Ten pairs in 20 levels of a rectangular box, with two bands

A grain has 20 twofold levels at ε₁, …, ε₂₀ = 0, 0.2, 1.7, 2.6, 4.6, 6.6, 7.1, 8.3, 8.4, 9.1, 9.4, 10.1, 12.4, 12.9, 13.5, 14.9, 15, 17.3, 17.5, 19. With b_i† creating a pair in level i and n_i = b_i†b_i = 0 or 1, H = Σ 2ε_i n_i − Σ G_ij b_i†b_j, where G_ij = 0.8 among odd levels, 0.4 among even ones and −0.3 between the two. Bound the lowest energy E of 20 electrons that are all paired (184,756 states).

Bounds are rounded outwards (lower ones down, upper ones up). Gaps come from the printed numbers.

The best single filling of ten levels gives E ≤ 97.2 − 6 = 91.2. Second-order perturbation theory lowers that by 0.3²/0.2 + 0.8²/2 + 0.8²/4.6 + 0.4²/2 + … (100 terms) ≈ 2.474, to 88.726, which the bounds below show to be over E. ⟨H⟩ is linear in the positive matrix P_ij = ⟨b_i†b_j⟩ of trace 10, and a single pair's energies are ≥ −1.97, 0.04, 2.48, 4.77, …, so E ≥ 10·(−1.97) = −19.70. Yang's cap of 10·11/20 = 11/2 on P's eigenvalues gives E ≥ (11/2)·(−1.97) + (9/2)·0.04 ≥ −10.66.

Projected BCS gives E ≤ 85.345 and diagonalization gives E ≤ 85.115, a gain of 6.085 on the single filling, and gaps are shares of that. Minimizing ⟨H⟩ under more and more conditions that every state obeys (⪰ 0 marks a Gram matrix) gives lower bounds:
(1) P ⪰ 0, ⟨n_i⟩ ≤ 1 and Σ⟨n_i⟩ = 10 (210 moments, 80 ms): E ≥ 30.870, gap 891%. This optimum has |P(1,2)| = 1.00, above √((1 − ⟨n₁⟩)(1 − ⟨n₂⟩)) = √((1 − 1.00)(1 − 1.00)), which (2) forbids.
(2) Holes, ⟨b_i b_j†⟩ ⪰ 0 (210 moments, 90 ms): E ≥ 78.732, gap 105%.
(3) Positive density matrices for all 190 sets of two levels (400 moments, 0.5 s): E ≥ 78.732, no gain to these digits.
(4) ⟨n_i n_j⟩ ⪰ 0 and Σ_j ⟨n_i n_j⟩ = 10⟨n_i⟩ (400 moments, 0.6 s): E ≥ 84.430, gap 11%. This optimum violates (5), with the eigenvalue −0.055 at k = 12.
(5) The 40 matrices ⟨m b_i†b_j + (1 − m) b_j b_i†⟩ ⪰ 0, with m = n_k or 1 − n_k and i, j ≠ k (400 moments, 0.7 s): E ≥ 84.458, gap 11%.
At (5), dropping (2) gives 84.331, (3) gives 79.208 and (4) gives 82.628.

Some of the moments at some of these optima (uncertified), beside the trial states':
optimum | (1) | (2) | (4) | (5) | projected BCS | diagonalization
⟨n₁⟩ | 1.00 | 0.92 | 0.97 | 0.97 | 0.97 | 0.97
⟨n₇⟩ | 1.00 | 0.50 | 0.83 | 0.83 | 0.83 | 0.83
⟨n₈⟩ | 0.33 | 0.50 | 0.78 | 0.79 | 0.79 | 0.79
⟨n₉⟩ | 0.94 | 0.50 | 0.71 | 0.71 | 0.70 | 0.71
⟨n₁₀⟩ | 0.22 | 0.50 | 0.60 | 0.61 | 0.61 | 0.61
⟨n₁₁⟩ | 0.59 | 0.50 | 0.53 | 0.52 | 0.54 | 0.53
⟨n₁₂⟩ | 0.15 | 0.50 | 0.30 | 0.30 | 0.29 | 0.29
⟨n₁₃⟩ | 0.22 | 0.50 | 0.16 | 0.16 | 0.16 | 0.15
⟨n₁₄⟩ | 0.07 | 0.24 | 0.07 | 0.08 | 0.06 | 0.06
⟨n₂₀⟩ | 0.02 | 0.03 | 0.01 | 0.01 | 0.01 | 0.01
P(10,1) | −0.47 | −0.19 | −0.08 | −0.08 | −0.09 | −0.08
P(10,9) | −0.46 | −0.50 | −0.21 | −0.23 | −0.25 | −0.25
P(10,11) | −0.36 | −0.50 | −0.30 | −0.29 | −0.28 | −0.29
P(10,12) | 0.18 | 0.50 | 0.35 | 0.32 | 0.26 | 0.28
P(10,20) | 0.07 | 0.12 | 0.06 | 0.06 | 0.06 | 0.06
P's top eigenvalue | 10.00 | 5.59 | 2.62 | 2.64 | 2.55 | 2.52

So E is 84.458 to 85.115, with the lower bound from step (5), whose own certificate isn't printed. Other sectors are bounded by separate runs of step (5) and of the trial states. With levels 10 and 11 blocked by single electrons (energy 9.1 + 9.4) and nine pairs in the rest, the total is 89.349 to 89.604. Breaking that pair changes the energy by 4.234 to 5.146, against 0.3 without interaction. With levels 9 and 11 blocked by single electrons (energy 8.4 + 9.4) and nine pairs in the rest, the total is 90.749 to 90.974. Breaking that pair changes the energy by 5.634 to 6.516, against 1 without interaction.